Conserved strings in an Ising–XXZ model on a graph of six sites and six bonds

Each site has a spin ½ with Pauli matrices X, Y, Z, and a string is a product of these. Find the lowest eigenvalue E₀, and the next, of
  (a) H = −3Z₁Z₂ − Z₂Z₃ − 3Z₃Z₄ − 3Z₄Z₅ − Z₄Z₆ − Z₅Z₆ + X₄X₆ + Y₄Y₆ + X₁X₂ + Y₁Y₂
  (b) H = Z₁Z₂ + Z₂Z₃ + Z₃Z₄ + Z₄Z₅ + Z₄Z₆ + Z₅Z₆ + X₄X₅ + Y₄Y₅ + X₁X₂ + Y₁Y₂
  (c) H = −Z₁Z₂ − Z₂Z₃ − Z₃Z₄ − Z₄Z₅ − Z₄Z₆ − Z₅Z₆ + X₅X₆ + Y₅Y₆ + X₁X₂ + Y₁Y₂

Lower bounds are rounded down. Percentages come from the rounded numbers as printed.

(a) A sum Σ aP of mutually anticommuting strings squares to Σ a², so it is at least −√(Σ a²). Splitting the terms into such groups,
  Y₁Y₂ − Z₂Z₃ ≥ −√(1 + 1) = −√2
  −3Z₃Z₄ + X₄X₆ ≥ −√(9 + 1) = −√10
  −3Z₄Z₅ + Y₄Y₆ ≥ −√(9 + 1) = −√10
  X₁X₂ − 3Z₁Z₂ − Z₄Z₆ − Z₅Z₆ ≥ −6 (term by term)
and E₀ ≥ −6 − √2 − 2√10 ≥ −13.7388.

The independent strings q₁ = Z₁Z₂, q₂ = Z₃Z₅ and q₃ = Z₄Z₆ commute with each other and with every term, so each can be set to ±1. Since Z₄Z₅ = q₂·Z₃Z₄, Z₅Z₆ = q₂q₃·Z₃Z₄, Y₄Y₆ = −q₃·X₄X₆, Y₁Y₂ = −q₁·X₁X₂, Z₁Z₂ = q₁, Z₄Z₆ = q₃,
  H = −3q₁ − q₃ − Z₂Z₃ + (1 − q₁)X₁X₂ + (−3 − 3q₂ − q₂q₃)Z₃Z₄ + (1 − q₃)X₄X₆.
Here Z₂Z₃ and X₁X₂ anticommute, and Z₃Z₄ and X₄X₆ anticommute, while the two groups commute. In a sector both groups and their product are traceless, so each gives a square root with either sign.

Each row is a sector. Its lowest level is the constant, if any, minus the length of each vector of coefficients.
q₁ q₂ q₃ | constant | coefficients of Z₂Z₃, X₁X₂ | coefficients of Z₃Z₄, X₄X₆ | lowest level
+ + + | −4 | (−1, 0) | (−7, 0) | −12
+ + − | −2 | (−1, 0) | (−5, 2) | −3 − √29 ≈ −8.385
+ − + | −4 | (−1, 0) | (1, 0) | −6
+ − − | −2 | (−1, 0) | (−1, 2) | −3 − √5 ≈ −5.236
− + + | 2 | (−1, 2) | (−7, 0) | −5 − √5 ≈ −7.236
− + − | 4 | (−1, 2) | (−5, 2) | 4 − √5 − √29 ≈ −3.621
− − + | 2 | (−1, 2) | (1, 0) | 1 − √5 ≈ −1.236
− − − | 4 | (−1, 2) | (−1, 2) | 4 − 2√5 ≈ −0.472

Each choice of the q's and of the roots' signs holds two states. So E₀ = −12, with two states. The next level is −10, from a positive root in the row (+ + +), and the gap is 2. The first bound was 14% too low.

(b) Grouping the terms,
  Y₁Y₂ + Z₂Z₃ ≥ −√(1 + 1) = −√2
  X₄X₅ + Z₄Z₆ ≥ −√(1 + 1) = −√2
  Y₄Y₅ + Z₅Z₆ ≥ −√(1 + 1) = −√2
  X₁X₂ + Z₁Z₂ + Z₃Z₄ + Z₄Z₅ ≥ −4 (term by term)
and E₀ ≥ −4 − 3√2 ≥ −8.2427.

The independent strings q₁ = Z₁Z₂, q₂ = Z₄Z₅ and q₃ = Z₃Z₆ commute with each other and with every term, so each can be set to ±1. Since Z₄Z₆ = q₃·Z₃Z₄, Z₅Z₆ = q₂q₃·Z₃Z₄, Y₄Y₅ = −q₂·X₄X₅, Y₁Y₂ = −q₁·X₁X₂, Z₁Z₂ = q₁, Z₄Z₅ = q₂,
  H = q₁ + q₂ + Z₂Z₃ + (1 − q₁)X₁X₂ + (1 + q₃ + q₂q₃)Z₃Z₄ + (1 − q₂)X₄X₅.
Here Z₂Z₃ and X₁X₂ anticommute, and Z₃Z₄ and X₄X₅ anticommute, while the two groups commute. In a sector both groups and their product are traceless, so each gives a square root with either sign.

q₁ q₂ q₃ | constant | coefficients of Z₂Z₃, X₁X₂ | coefficients of Z₃Z₄, X₄X₅ | lowest level
+ + + | 2 | (1, 0) | (3, 0) | −2
+ + − | 2 | (1, 0) | (−1, 0) | 0
+ − + | 0 | (1, 0) | (1, 2) | −1 − √5 ≈ −3.236
+ − − | 0 | (1, 0) | (1, 2) | −1 − √5 ≈ −3.236
− + + | 0 | (1, 2) | (3, 0) | −3 − √5 ≈ −5.236
− + − | 0 | (1, 2) | (−1, 0) | −1 − √5 ≈ −3.236
− − + | −2 | (1, 2) | (1, 2) | −2 − 2√5 ≈ −6.472
− − − | −2 | (1, 2) | (1, 2) | −2 − 2√5 ≈ −6.472

Each choice of the q's and of the roots' signs holds two states. So E₀ = −2 − 2√5 ≈ −6.4721, with four states. The next level is −3 − √5, and the gap is −1 + √5 ≈ 1.2361. The first bound was 27% too low.

(c) Grouping the terms,
  Y₁Y₂ − Z₂Z₃ ≥ −√(1 + 1) = −√2
  −Z₄Z₅ + X₅X₆ ≥ −√(1 + 1) = −√2
  −Z₄Z₆ + Y₅Y₆ ≥ −√(1 + 1) = −√2
  X₁X₂ − Z₁Z₂ − Z₃Z₄ − Z₅Z₆ ≥ −4 (term by term)
and E₀ ≥ −4 − 3√2 ≥ −8.2427.

The independent strings q₁ = Z₁Z₂, q₂ = Z₃Z₄ and q₃ = Z₅Z₆ commute with each other and with every term, so each can be set to ±1. Since Z₄Z₆ = q₃·Z₄Z₅, Y₅Y₆ = −q₃·X₅X₆, Y₁Y₂ = −q₁·X₁X₂, Z₁Z₂ = q₁, Z₃Z₄ = q₂, Z₅Z₆ = q₃,
  H = −q₁ − q₂ − q₃ − Z₂Z₃ + (1 − q₁)X₁X₂ + (−1 − q₃)Z₄Z₅ + (1 − q₃)X₅X₆.
Here Z₂Z₃ and X₁X₂ anticommute, and Z₄Z₅ and X₅X₆ anticommute, while the two groups commute. In a sector both groups and their product are traceless, so each gives a square root with either sign.

q₁ q₂ q₃ | constant | coefficients of Z₂Z₃, X₁X₂ | coefficients of Z₄Z₅, X₅X₆ | lowest level
+ + + | −3 | (−1, 0) | (−2, 0) | −6
+ + − | −1 | (−1, 0) | (0, 2) | −4
+ − + | −1 | (−1, 0) | (−2, 0) | −4
+ − − | 1 | (−1, 0) | (0, 2) | −2
− + + | −1 | (−1, 2) | (−2, 0) | −3 − √5 ≈ −5.236
− + − | 1 | (−1, 2) | (0, 2) | −1 − √5 ≈ −3.236
− − + | 1 | (−1, 2) | (−2, 0) | −1 − √5 ≈ −3.236
− − − | 3 | (−1, 2) | (0, 2) | 1 − √5 ≈ −1.236

Each choice of the q's and of the roots' signs holds two states. So E₀ = −6, with two states. The next level is −3 − √5, and the gap is 3 − √5 ≈ 0.7639. The first bound was 37% too low.